Freezing one spin at a time: a lower bound for a C₁₂H₁₂ hydrocarbon with one heptagon in the Hubbard model

The molecule is C₁₂H₁₂, with the SMILES C=CC1=CC=CC(=C)C(=C)C1=C. Its 12 carbons, numbered in that order, have one π orbital each, and the 12 bonds are 1–2–…–8, 9–10, 11–12, 3–11, 7–9 and 9–11. The Hamiltonian is H = −t Σ hᵢⱼ + U Σ nᵢ↑nᵢ↓, where hᵢⱼ = Σσ (c†ᵢσ cⱼσ + h.c.) hops along a bond. Here t = 1 and U = 2, so energies are in units of t.

We bound E₀, the lowest energy of this finite lattice model with 12 π electrons, from below using only 12×12 matrices.

Bounds are rounded outwards (lower ones down, upper ones up), unless marked “about”. Gaps and percentages come from the printed numbers.

The Hückel levels are −2.312, −1.744, −1.495, −1, −0.552, −0.296, 0.277, 0.671, 1, 1.226, 1.993 and 2.232, so 12 free electrons close a shell below a gap of 0.573. Minimizing the one-body part and the interaction separately gives about −14.80. From above, the best determinant found, which breaks spin symmetry with |n↑ − n↓| up to 0.55, gives −8.903 and a Lanczos vector of spin 0 over 853,776 determinants gives E₀ ≤ −9.837, a correlation energy of 0.934.

Every multiplet has a state with six electrons of each spin. Write H = H↑ + H↓, where H↑ has the up spins' one-body terms and half of the interaction. The down electrons don't move in H↑ (a Falicov–Kimball model), so its minimum is found by freezing them on six atoms, raising those by 1, and filling the lowest six levels. H↓ has the same minimum. There are 924 patterns, and all were bounded in interval arithmetic in 0.07 s. These are the lowest eight and the highest two. A bond is cut if just one of its ends holds a frozen electron.

frozen on | equivalent patterns | bonds cut | moving electrons there | energy ≥
{1, 3, 5, 7, 9, 12} | 1 | 11 | 1.68 | −5.1508
{2, 4, 6, 8, 9, 11} | 1 | 11 | 1.69 | −5.1475
{2, 4, 6, 8, 10, 11} | 1 | 11 | 1.69 | −5.1373
{1, 3, 5, 7, 10, 12} | 1 | 11 | 1.69 | −5.1339
{1, 3, 5, 7, 10, 11} | 1 | 11 | 1.69 | −5.1296
{2, 4, 6, 8, 9, 12} | 1 | 11 | 1.69 | −5.1156
{2, 4, 6, 7, 10, 11} | 1 | 11 | 1.71 | −5.1074
{1, 3, 5, 8, 9, 12} | 1 | 11 | 1.71 | −5.0930
{1, 2, 7, 8, 9, 10} | 1 | 3 | 2.60 | −4.5711
{1, 2, 3, 4, 5, 6} | 1 | 2 | 2.65 | −4.5584

With {1, 3, 5, 7, 9, 12} frozen, the filled levels are −1.814, −1.253, −1.086, −0.618, −0.300 and −0.080, and the next is 1.000. No pattern cuts more than its 11 bonds. Before rounding, the filled levels add up to the table's first energy, so E₀ ≥ 2×(−5.1508) = −10.3016. That closes 91% of the distance from −14.80 to the upper bound and leaves 50% of the correlation energy.

Nothing yet makes the frozen and the moving electrons share one density, as the two spins do at Sᶻ = 0 in any multiplet. Adding Σ wᵢ(nᵢ↑ − nᵢ↓) to H↑ and subtracting it from H↓ leaves H unchanged, and keeps the halves mirror images. A moving electron now pays wᵢ and a frozen one −wᵢ. The table gives densities per spin and atom for the pattern above, each rounded on its own, and tuned values of w, with w₁ = 0.

atom | frozen | moving | trial state | w
1 | 1 | 0.22 | 0.50 | 0
2 | 0 | 0.69 | 0.50 | 0.01
3 | 1 | 0.30 | 0.50 | −0.01
4 | 0 | 0.72 | 0.50 | −0.04
5 | 1 | 0.29 | 0.50 | −0.02
6 | 0 | 0.72 | 0.50 | −0.03
7 | 1 | 0.34 | 0.50 | 0.03
8 | 0 | 0.77 | 0.50 | 0.06
9 | 1 | 0.33 | 0.50 | 0.08
10 | 0 | 0.74 | 0.50 | 0.08
11 | 0 | 0.67 | 0.50 | −0.02
12 | 1 | 0.19 | 0.50 | −0.01

lowest patterns now | bonds cut | filled levels' sum ≥ | Σw over the pattern | energy ≥
{1, 3, 5, 7, 9, 12} | 11 | −5.0770 | 0.07 | −5.1470
{2, 4, 6, 8, 9, 11} | 11 | −5.0823 | 0.06 | −5.1423
{2, 4, 6, 8, 10, 11} | 11 | −5.0795 | 0.06 | −5.1395
{1, 3, 5, 7, 10, 12} | 11 | −5.0693 | 0.07 | −5.1393
{1, 3, 5, 8, 9, 12} | 11 | −5.0364 | 0.1 | −5.1364
{1, 3, 5, 7, 10, 11} | 11 | −5.0671 | 0.06 | −5.1271

So E₀ ≥ 2×(−5.1470) = −10.2940, and the gap shrinks by 2%, to 49% of the correlation energy. For other U and electron numbers N the same steps give:

U | N | a lowest pattern at w = 0 | bonds cut | E₀ ≥ | with tuned w | E₀ ≤ (determinant)
−4 | 12 | {2, 4, 6, 8, 10, 11} | 11 | −31.633 | −31.624 | −29.242
0.5 | 12 | {1, 3, 5, 7, 9, 12} | 11 | −13.413 | −13.413 | −13.298
4 | 12 | {1, 3, 5, 7, 9, 12} | 11 | −7.633 | −7.628 | −5.236
8 | 12 | {1, 3, 5, 7, 9, 12} | 11 | −4.800 | −4.799 | −2.718
16 | 12 | {1, 3, 5, 7, 9, 12} | 11 | −2.641 | −2.641 | −1.371
2 | 10 | {1, 4, 6, 8, 12} | 7 | −11.552 | −11.105 | −10.082
2 | 14 | {2, 4, 5, 6, 7, 9, 11} | 7 | −7.535 | −7.081 | −6.051